Hydrogen in a hard sphere with a cubic field

In atomic units and without spin, H = ½p² − 1/r − 0.2(x⁴ + y⁴ + z⁴ − 3x²y² − 3y²z² − 3z²x²) in the continuum ball r < 2, with ψ = 0 at its wall. Enclose E, the lowest level with L_z ≡ 1 mod 4 and odd parity in z. Levels are counted within that sector.

Bounds are rounded outwards (lower ones and floors down, upper ones up). Gaps come from the printed numbers.

Split off U = −0.2(x⁴ + y⁴ + z⁴ − 3x²y² − 3y²z² − 3z²x²), which is at least −3.2 in the ball. The rest separates, and local energies bound its first levels:
level | orbital (m) | at least | with U = −3.2
1 | 3d (1) | 3.327 | 0.127
2 | 5g (−3) | 7.646 | 4.446
3 | 5g (1) | 7.646 | 4.446
4 | 4d (1) | 9.314 | 6.114
5 | 7i (−3) | 13.139 | 9.939

Try f = r²(2 − r)Y(2, 1), where Y(ℓ, m) are normalized spherical harmonics with Condon–Shortley signs.
  (x⁴ + y⁴ + z⁴ − 3x²y² − 3y²z² − 3z²x²)Y(2, 1) = r⁴[−(4/21)Y(2, 1) + (5√6/231)Y(4, 1) − (5√42/231)Y(4, −3) + (5√30030/6006)Y(6, 5) + (5√455/429)Y(6, 1) + (0.033693)Y(6, −3)], and ⟨r⁴⟩ = 672/143.
With ⟨½p²⟩ = 9/2 and ⟨1/r⟩ = 3/4, E ≤ 4.5 − 0.75 + 128/715 ≤ 3.930, and the variance is 9.255. Temple's bound E ≥ ⟨H⟩ − variance/(ρ − ⟨H⟩) needs a floor ρ under level 2 but above ⟨H⟩, and 4.446 is one.

To raise it, replace U by sU − 3.2(1 − s), so that every level rises with s. A floor ρ for one level then stays valid at larger s. There, each negative root of (H − ρ)v = μ(H − ρ)²v in a basis gives a floor ρ + 1/μ for one of the levels below (Lehmann). With 168 polynomials, and each s chosen beforehand from their Ritz values:
s | floor used | new floors, from level 1 | seconds, given the matrices
1 | 9.939 for level 5 | 3.446, 7.508, 7.853, 9.428 | 0.01
With ρ = 7.508 as the floor for level 2, the single function f gives E ≥ 3.9290 − 9.255/3.579 ≥ 1.3. Two orthogonal functions, each normalized, do better:
function | row of H | row of H² | coefficient
r²(2 − r)Y(2, 1) | 3.9290, 1.9204 | 24.6921, 53.1850 | 30
r²(2 − r)(r − 7/5)Y(2, 1) | 1.9204, 11.3051 | 53.1850, 236.9944 | −7
That mixture has ⟨H⟩ ≈ 3283.4819/949 ≈ 3.4599, ⟨H²⟩ ≈ 11497.9156/949 ≈ 12.1158 and variance 0.145, so 3.424 ≤ E ≤ 3.460.

Lehmann's lower bound is Temple's for the best mixture. Here it and Ritz's upper bound use polynomials in r, x, y and z that vanish at the wall, and Δ ≈ 4.06 is the distance to level 2.
degree | functions | Lehmann from 4.446 | Lehmann from 7.508 | Ritz | gap/Δ | seconds, given the matrices
3 | 1 | −14 | 1.3 | 4.0 | 0.67 | 0.004
4 | 2 | 3.31 | 3.424 | 3.459 | 0.0086 | 0.004
5 | 5 | 3.32 | 3.424 | 3.456 | 0.0079 | 0.004
6 | 8 | 3.390 | 3.437 | 3.454 | 0.0042 | 0.006
7 | 14 | 3.408 | 3.4403 | 3.4485 | 0.0020 | 0.006
9 | 30 | 3.44648 | 3.446712 | 3.446782 | 1.7e-5 | 0.005
11 | 55 | 3.446706 | 3.446758 | 3.446775 | 4.2e-6 | 0.006
13 | 91 | 3.44677312 | 3.446773270 | 3.446773317 | 1.2e-8 | 0.009

The best function has ⟨x⁴ + y⁴ + z⁴ − 3x²y² − 3y²z² − 3z²x²⟩ ≈ −0.542 (f has −0.895), and its largest weights are 0.9986 on Y(2, 1), 6.4e-4 on Y(4, −3), 4.9e-4 on Y(6, 1), 1.5e-4 on Y(6, 5) and 9.2e-5 on Y(4, 1) (uncertified).

Scaling the applied field:
factor | steps in s | level 2's floor before | after | lower | upper
0.1 | 0 | 7.326 | 7.326 | 3.34042 | 3.34043
0.3 | 1 | 6.686 | 7.609 | 3.36559 | 3.36560
0.7 | 1 | 5.406 | 7.553 | 3.41328 | 3.41330
1 | 1 | 4.446 | 7.508 | 3.44677 | 3.44678
1.3 | 2 | 3.486 | 7.459 | 3.47829 | 3.47830